Moment hierarchy for a compass-type model on the triangle-decorated diamond lattice, K = (−1, −1)

Spins 1/2 with Pauli matrices σ = (X, Y, Z) sit on the infinite diamond lattice with an extra site joined to both ends of every bond. Its 3D cell has six sites (A1, A2, B1 to B4), and A2(1,0,0) is A2 shifted by (1,0,0) cells. Each cell's twelve bonds form two symmetry classes:
class 1, K₁ = −1: x-bonds A1–A2, A1–A2(1,0,0), A1–A2(0,1,0), A1–A2(0,0,−1) (original bonds, making a connected net)
class 2, K₂ = −1: y-bonds A1–B1, A1–B2, A1–B3(0,1,0), A1–B4(0,0,−1); z-bonds A2–B1, A2–B2(−1,0,0), A2–B3, A2–B4 (making a connected net)
H = Σ K σᵞᵢσᵞⱼ counts each bond once. Here γ is the bond's own axis. Bound the ground-state energy per site, e.

Bounds and proved ranges are rounded outwards (lower ends down, upper ends up). Gaps and percentages come from the printed numbers.

Let k₁, k₂ be the means of ⟨σᵞσᵞ⟩ over each class. Then e = −(2/3)k₁ − (4/3)k₂. A symmetry that permutes the bonds' axes permutes X, Y and Z with them, by a rotation that includes time reversal if the permutation is odd. Squares give a first bound. Products are symmetrized, so that anticommuting strings cancel, and a string outside H is bounded by ±1.
Call A1 site 0 and A2, A2(1,0,0), A2(0,1,0), A2(0,0,−1), B1, B2, B3(0,1,0), B4(0,0,−1) sites 1 to 8, with T₁ = X₀X₁+X₀X₂+X₀X₃+X₀X₄ and T₂ = Y₀Y₅+Y₀Y₆+Y₀Y₇+Y₀Y₈. For V = −5.7 + T₁ + T₂,
  0 ≤ V² = 32.49 − 11.4 T₁ − 11.4 T₂ + T₁² + 2T₁T₂ + T₂².
On average T₁ = 4k₁, T₂ = 4k₂, T₁² ≤ 16, T₁T₂ = 0 and T₂² ≤ 16, so −45.6 k₁ − 45.6 k₂ ≥ −64.49.
Call B1 site 0 and A1, A2 sites 1 to 2, with T₁ = Y₀Y₁+Z₀Z₂. For V = −1.4 + T₁,
  0 ≤ V² = 1.96 − 2.8 T₁ + T₁².
On average T₁ = 2k₂ and T₁² = 2, so −5.6 k₂ ≥ −3.96.
Multiplying by 0.01462 and 5/42 and adding gives e ≥ −1.41428 + R, with the remainder R = 0.000006 k₁ + 0.000006 k₂ (rounded away from zero). Since k₁ ≥ −1 and k₂ ≥ −1, R ≥ −0.00002. So e ≥ −1.4143.

Any state bounds e from above. These repeat a unit along the given cell vectors, perhaps with commuting or disjoint gates on top, so that interval arithmetic can evaluate them on the infinite lattice.
optimized unit | repeated by | e ≤
six unentangled spins | (1,0,0) (0,1,0) (0,0,1) | −1 + 10⁻⁶
six spins with 12 commuting gates exp(−iθSᶻSᶻ), one a bond, in local axes | (1,0,0) (0,1,0) (0,0,1) | −1.0480
one 12-site cluster | (1,0,0) (1,−1,1) (0,1,1) | −1.0480
one 12-site cluster joined by three 4-site gates | (1,0,0) (1,−1,1) (0,1,1) | −1.0699

The matrix ⟨P†Q⟩ over any list of operators is positive semidefinite in every state. A ground state averaged over symmetries keeps its energy, so entries can be equated under translations and 48 point operations, and many vanish or coincide by spin symmetries and time reversal. Optimizing over the remaining entries, or moments, is a semidefinite program, whose dual certificate is verified in interval arithmetic. Lists are centred on A1 and B1, with 1 included, and reach is the sum of an operator's sites' distances from the centre, in bonds. For example, with A1, A2, B1, A2(1,0,0) as sites 0 to 3, the matrix's real part includes
P \ Q | X₀ | X₁ | X₃ | iZ₀Y₂
X₀ | 1 | k₁ | k₁ | k₂
X₁ | k₁ | 1 | ⟨X₁X₃⟩ | 0
X₃ | k₁ | ⟨X₁X₃⟩ | 1 | 0
iZ₀Y₂ | k₂ | 0 | 0 | 1

rung | operators added (how many at each centre) | moments | e ≥ | relative gap to −1.0699 | uncertified k₁, k₂ | seconds
1 | X, Y, Z to reach 1 (27+9); H's own bond strings to reach 1 (8+2) | 4 | −1.4143 | 32% | 0.71, 0.71 | <0.1
2 | X, Y, Z to reach 4 (585+387); H's own bond strings to reach 6 (156+81) | 185 | −1.1548 | 7.9% | 0.58, 0.58 | 0.5
3 | other Pauli strings on bonds to reach 6 (1248+648) | 267 | −1.1548 | 7.9% | 0.58, 0.58 | 0.9
4 | products of spins two steps apart to reach 3 (648+216) | 482 | −1.1400 | 6.6% | 0.50, 0.60 | 2
5 | three-spin products to reach 4 (2052+675) | 958 | −1.1004 | 2.9% | 0.50, 0.58 | 5
6 | other Pauli strings on bonds to reach 8 (2688+1752); products of spins two steps apart to reach 5 (2700+1188); three-spin products to reach 5 (3672+1485) | 2043 | −1.0991 | 2.7% | 0.50, 0.58 | 18
Three-spin products live on connected triples.

Starting from rung 5's −1.1004, each group of operators is either dropped or extended by one shell, and the extensions' gains were used to choose rung 6:
operators | e ≥ if dropped | next reach (how many) | moments | e ≥ if extended
X, Y, Z | −1.1021 | not run | – | –
H's own bond strings | −1.1015 | 7 (276+177) | 1196 | −1.1003
other Pauli strings on bonds | −1.1034 | 7 (2208+1416) | 1003 | −1.1001
products of spins two steps apart | −1.1058 | 4 (1836+756) | 1191 | −1.1000
three-spin products | −1.1400 | 5 (3672+1485) | 1579 | −1.0998
Dropping three-spin products costs most, 0.0396 or 130% of that rung's gap. Of the extensions that were run, that of three-spin products gains most, 0.0006 or 2.0% of that rung's gap.

Rung 6 raises the −1.4143 worked out above to −1.0991, with a separate certificate that isn't printed. So −1.0991 ≤ e ≤ −1.0699, which is 0.0699 to 0.0991 below the unentangled state's −1. Minimizing and maximizing a mean under rung 5 and e ≤ −1.0699 bounds it too.
symmetry-averaged mean | rung 6, uncertified | best trial state | proved range
k₁ | 0.495 | 0.513 | 0.273 to 0.708
k₂ | 0.577 | 0.546 | 0.448 to 0.666

At other values of K₂, rung 5 and a state with commuting gates, its repeating unit and angles chosen afresh for each row, give these bounds, beside the rung's uncertified means:
K₂ | e ≥ | e ≤ | relative gap | k₁ | k₂
−1.75 | −1.7357 | −1.6827 | 3.1% | 0.27 | 0.67
−1.5 | −1.5155 | −1.4522 | 4.4% | 0.32 | 0.65
−1.25 | −1.3019 | −1.2376 | 5.2% | 0.39 | 0.63
−0.75 | −0.9222 | −0.8893 | 3.7% | 0.66 | 0.48
−0.5 | −0.7831 | −0.7684 | 1.9% | 0.83 | 0.34
0 | −0.6667 | −0.6666 | 0.015% | 1.00 | 0.00